Seven strictly correlated electrons in a harmonic dot

In the continuous plane, seven electrons have the angle-averaged density ρ of oscillator orbitals of unit length. By radial nodes and angular momentum, the occupations are 2 in (0, 0), 4 in (0, 1) and 1 in (1, 0). Pairs at distance d repel with w = 1/d − 1/√(d² + 16). V is the least mean repulsion of any plan, a joint distribution of the 7 positions with density ρ.

Bounds on V are rounded outwards (lower ones down, upper ones up), and percentages come from the printed numbers unless stated otherwise.

A first bound uses only ∫r²ρ = 2·1 + 4·2 + 1·3 = 13. As Σ_{i<j} d² = 7Σ|r_i|² − |Σr_i|², the mean d² of the 21 pairs is at most (1/3)·13 ≈ 4.33, and since w is falling and convex in d², V is at least 21 times w at that d²: V ≥ 5.43.

Upper bounds. The mean number N(r) within r is 1, 2, … at r = 0.593, 0.863, 1.09, 1.31, 1.56, 1.87. Cut ρ into 1400 thin annuli of equal weight, deal them into 200 equally likely configurations, optimize each one's angles and rotate it at random. Placing electrons at N(r) = t, 1 + t, 2 + t, … for 0 < t < 1 gives V ≤ 7.7417, the zigzag t, 2 − t, 2 + t, 4 − t, 4 + t, … gives 7.6779, and annealing the deal gives 7.6562 (4 s).

Lower bounds. Suppose w ≥ g = u(r) + u(r′) + Σ_{l≤L} K_l(r, r′) cos lθ at all radii and mutual angles θ, where each kernel K_l is positive semidefinite. Summed over all pairs and self-pairs, its term is a sum of squared multipole moments, which average at least those of ρ (zero for l > 0). So V ≥ 6∫ρu + ½∬ρρK₀ − ½Σ∫ρK_l(r, r). A semidefinite program finds g in 18 radial splines, and interval arithmetic checks it everywhere, lowering it slightly where needed. Gaps to the best plan are relative to its repulsion:
L | unknowns | V ≥ | gap | time | g at r = r′ = 1.2
0 | 171 | 4.9706 | 35% | 4 s | 0.202
1 | 342 | 6.9350 | 9.4% | 6 s | 0.353 + 0.207 cos θ
2 | 513 | 7.5114 | 1.9% | 10 s | 0.442 + 0.329 cos θ + 0.090 cos 2θ
3 | 684 | 7.6366 | 0.26% | 10 s | 0.491 + 0.402 cos θ + 0.142 cos 2θ + 0.034 cos 3θ
4 | 855 | 7.6434 | 0.17% | 11 s | 0.507 + 0.425 cos θ + 0.160 cos 2θ + 0.047 cos 3θ + 0.007 cos 4θ
6 | 1197 | 7.6441 | 0.16% | 19 s | 0.505 + 0.423 cos θ + 0.159 cos 2θ + 0.046 cos 3θ + 0.006 cos 4θ
Terms of g under 0.0005 in size are left out.

So 7.6441 ≤ V ≤ 7.6562. What follows is uncertified. In the best plan, multipole fluctuations account for 3% of the unrounded gap (l = 0), 22% (l = 1), 8% (l = 2), 10% (l = 4) and 2% (l = 5). The rest is any other l, w − g on the plan's pairs, and discretization.

The bound's derivative approximates the Kantorovich potential v = δV/δρ; a trap −v would balance the repulsion. The last three columns are averages over the best plan, for an electron at r and for the count within r:
r | N(r) | ρ | v − v(2.4) | outward force | distance to nearest neighbour | count's variance
0.26 | 0.20 | 0.93 | 2.70 | 0.61 | 1.1 | 0.16
0.45 | 0.59 | 0.90 | 2.57 | 0.89 | 1.1 | 0.24
0.67 | 1.26 | 0.83 | 2.33 | 1.3 | 1.1 | 0.19
0.84 | 1.90 | 0.77 | 2.09 | 1.5 | 1.1 | 0.42
0.99 | 2.54 | 0.71 | 1.85 | 1.6 | 1.1 | 0.38
1.1 | 3.03 | 0.65 | 1.67 | 1.7 | 1.1 | 0.04
1.3 | 3.93 | 0.54 | 1.34 | 1.6 | 1.2 | 0.47
1.4 | 4.37 | 0.48 | 1.18 | 1.5 | 1.2 | 0.46
1.6 | 5.16 | 0.36 | 0.881 | 1.4 | 1.3 | 0.66
1.8 | 5.81 | 0.25 | 0.614 | 1.3 | 1.3 | 0.16
2.1 | 6.46 | 0.12 | 0.275 | 1.0 | 1.5 | 0.25
2.4 | 6.80 | 0.048 | 0 | 0.83 | 1.8 | 0.16

How closely the rounded series for g follow w at r = r′ = 1.2 (rounded and not yet lowered, they can slightly exceed it):
θ | w | L = 1 | L = 2 | L = 4 | L = 6
15° | 2.943 | 0.553 | 0.838 | 1.093 | 1.087
30° | 1.363 | 0.532 | 0.772 | 0.952 | 0.948
45° | 0.845 | 0.499 | 0.675 | 0.767 | 0.766
60° | 0.594 | 0.457 | 0.562 | 0.589 | 0.588
75° | 0.450 | 0.407 | 0.449 | 0.449 | 0.447
90° | 0.359 | 0.353 | 0.352 | 0.354 | 0.352
105° | 0.299 | 0.299 | 0.279 | 0.295 | 0.293
120° | 0.259 | 0.250 | 0.233 | 0.258 | 0.257
150° | 0.215 | 0.174 | 0.202 | 0.215 | 0.215
180° | 0.202 | 0.146 | 0.203 | 0.202 | 0.201

Each program's dual is a relaxed pair distribution. In any plan 7 + 2⟨Σ_{i<j} cos lθ⟩ is a mean square, but these distributions need to keep it nonnegative only for l ≤ L:
l | L = 1 | L = 2 | L = 4 | L = 6 | plan
1 | 0.4 | 0.2 | 0.04 | 0.05 | 0.04
2 | −29 | 1.6 | 1.9 | 2.0 | 2.3
3 | 25 | −19 | 0.7 | 0.7 | 0.3
4 | 31 | 31 | 0.9 | 1.1 | 3
5 | −15 | 6 | 15 | 17 | 18
6 | −3 | 20 | 5 | 9 | 8

Some of the plan's configurations, as radii and angles from the outermost, with their repulsion before rounding:
2.6 at 0°, 1.4 at 179°, 1.3 at 249°, 1.3 at 110°, 0.97 at 318°, 0.97 at 41°, 0.19 at 182°: repulsion 7.66
2.3 at 0°, 1.5 at 160°, 1.5 at 233°, 1.2 at 93°, 1.0 at 300°, 0.77 at 23°, 0.32 at 188°: repulsion 7.69
2.1 at 0°, 1.7 at 176°, 1.4 at 248°, 1.3 at 107°, 0.84 at 311°, 0.79 at 42°, 0.41 at 183°: repulsion 7.68
1.9 at 0°, 1.8 at 179°, 1.4 at 251°, 1.4 at 108°, 0.77 at 311°, 0.75 at 48°, 0.49 at 181°: repulsion 7.69
1.9 at 0°, 1.8 at 159°, 1.7 at 240°, 1.2 at 96°, 0.90 at 298°, 0.64 at 29°, 0.56 at 190°: repulsion 7.62